Orientation of but-2-ynenitrile in 4 kV/cm and 3 GW/cm²

Treat but-2-ynenitrile (SMILES CC#CC#N) as a rigid symmetric top with B = 2.052 GHz. A static field of 4 kV/cm acts on its dipole of 5.35 D, and a nonresonant laser of 3 GW/cm², polarized along that field, acts on its polarizability anisotropy of 9.4 Å³ (B3LYP/def2-SVPD). The coupling is 0.5034 GHz per D·kV/cm and 0.3163 GHz per Å³·GW/cm². In units of B, rounded, with constants dropped and nuclear spin ignored,

H = J² − 5.25 cos θ − 4.35 cos²θ,

where θ is the angle between axis and field. The angular momentum J has projection M = 0 on the field and K = 1 on the axis. Bound the lowest energy E in this sector, and its ⟨cos θ⟩. All claims are about this model, not about experiment.

Bounds, including derived ones and the tabulated min U and max U, are rounded outwards (lower ones down, upper ones up). Slacks come from the printed numbers.

Put c = cos θ and write the state's θ dependence as (1 − c²)^(1/2)f(c). Then H takes f to −(1 − c²)f″ + 4cf′ + (2 − 5.25c − 4.35c²)f. Dropping the derivatives gives E ≥ −7.60, from c = 1. The field-free state f = 1 has ⟨c⟩ = 0 and ⟨c²⟩ = 0.2, so E ≤ 1.130.

For f = exp(∫W dc) the local energy is

U = 2 − 5.25c − 4.35c² + 4cW − (1 − c²)(W′ + W²),

and Barta's inequalities put E between its least and greatest values on [−1, 1]. The least is concave in W, so finding a good polynomial W is a convex problem.

W = 1.3 gives U = 0.31 − 0.05c − 2.66c², with minima −2.30 at c = −1 and −2.40 at c = 1.

W = 1.367 + 0.45c gives U ≈ −0.3187 − 1.0123c − 0.4338c² + 1.2303c³ + 0.2025c⁴, with minima −0.768 at c = −1 and −0.790 at c = 0.61.

W = 1.4682 + 0.4243c − 0.1557c² gives U ≈ −0.57991 − 0.31171c + 0.20428c² + 0.44384c³ − 0.30141c⁴ − 0.13213c⁵ + 0.02424c⁶, with minima −0.6528 at c = −1, −0.6530 at c = 0.44 and −0.6528 at c = 1.

In the table, Ritz's upper bound uses a polynomial f of one degree more than W. Degree 25 gives E ≤ −0.62787874, which is 1.76 below the field-free state's energy. Slack is the distance from min U up to that bound, relative to 1.76. The moments are those of the dual optimum, an uncertified distribution on the lowest points of U.

degree of W | min U | slack | max U | Ritz | ⟨c⟩ | ⟨c²⟩ | time
0 | −2.4 | 101% | 0.32 | −0.15 | 0.000 | 1.000 | 30 ms
1 | −0.80 | 9.8% | −0.05 | −0.562 | 0.468 | 0.429 | 60 ms
2 | −0.654 | 1.5% | −0.44 | −0.6227 | 0.506 | 0.377 | 80 ms
3 | −0.6292 | 0.075% | −0.615 | −0.62762 | 0.510 | 0.368 | 100 ms
5 | −0.627955 | 0.0043% | −0.570 | −0.62787854 | 0.509 | 0.368 | 200 ms
7 | −0.6278805 | 0.00010% | −0.62772 | −0.62787874 | 0.509 | 0.368 | 300 ms

The state of degree 25 has ⟨c⟩ = 0.509 and ⟨c²⟩ = 0.368. Altogether −0.6278805 ≤ E ≤ −0.62787874, or about −1.288 GHz for but-2-ynenitrile. Ritz's bound is at least as close as Barta's in every row. The constant W = 5.25/4 would make U flat, and the bound exact, if the cos²θ coupling were W² ≈ 1.72 in place of 4.35.

E is concave in the coupling x = 5.25 of cos θ, with slope −⟨cos θ⟩. Lower bounds on either side (each from its own W), with the Ritz bound at x (rounded up), therefore enclose the slope. W of degree 0 gives E ≥ −2.4 at x = −4.75 and E ≥ −7 at 15.25, so (−2.4 + 0.6)/10 ≤ ⟨cos θ⟩ ≤ (−0.6 + 7)/10, or −0.18 ≤ ⟨cos θ⟩ ≤ 0.64. W of degree 1 gives E ≥ 0.46 at x = 2.25 and E ≥ −2.31 at 8.25, so (0.46 + 0.62)/3 ≤ ⟨cos θ⟩ ≤ (−0.62 + 2.31)/3, or 0.36 ≤ ⟨cos θ⟩ ≤ 0.57. W of degree 7 gives E ≥ −0.6227956 at x = 5.24 and E ≥ −0.6329694 at 5.26, so (−0.6227956 + 0.6278787)/0.01 ≤ ⟨cos θ⟩ ≤ (−0.6278787 + 0.6329694)/0.01, or 0.50831 ≤ ⟨cos θ⟩ ≤ 0.50907. The mean dipole of but-2-ynenitrile along the field is between 2.7194 and 2.7236 D.

Gaps and ratios use the printed bounds unless stated. Intermediate decimals and uncertified values are each rounded from full precision. The final lower bound is the table's at degree 7.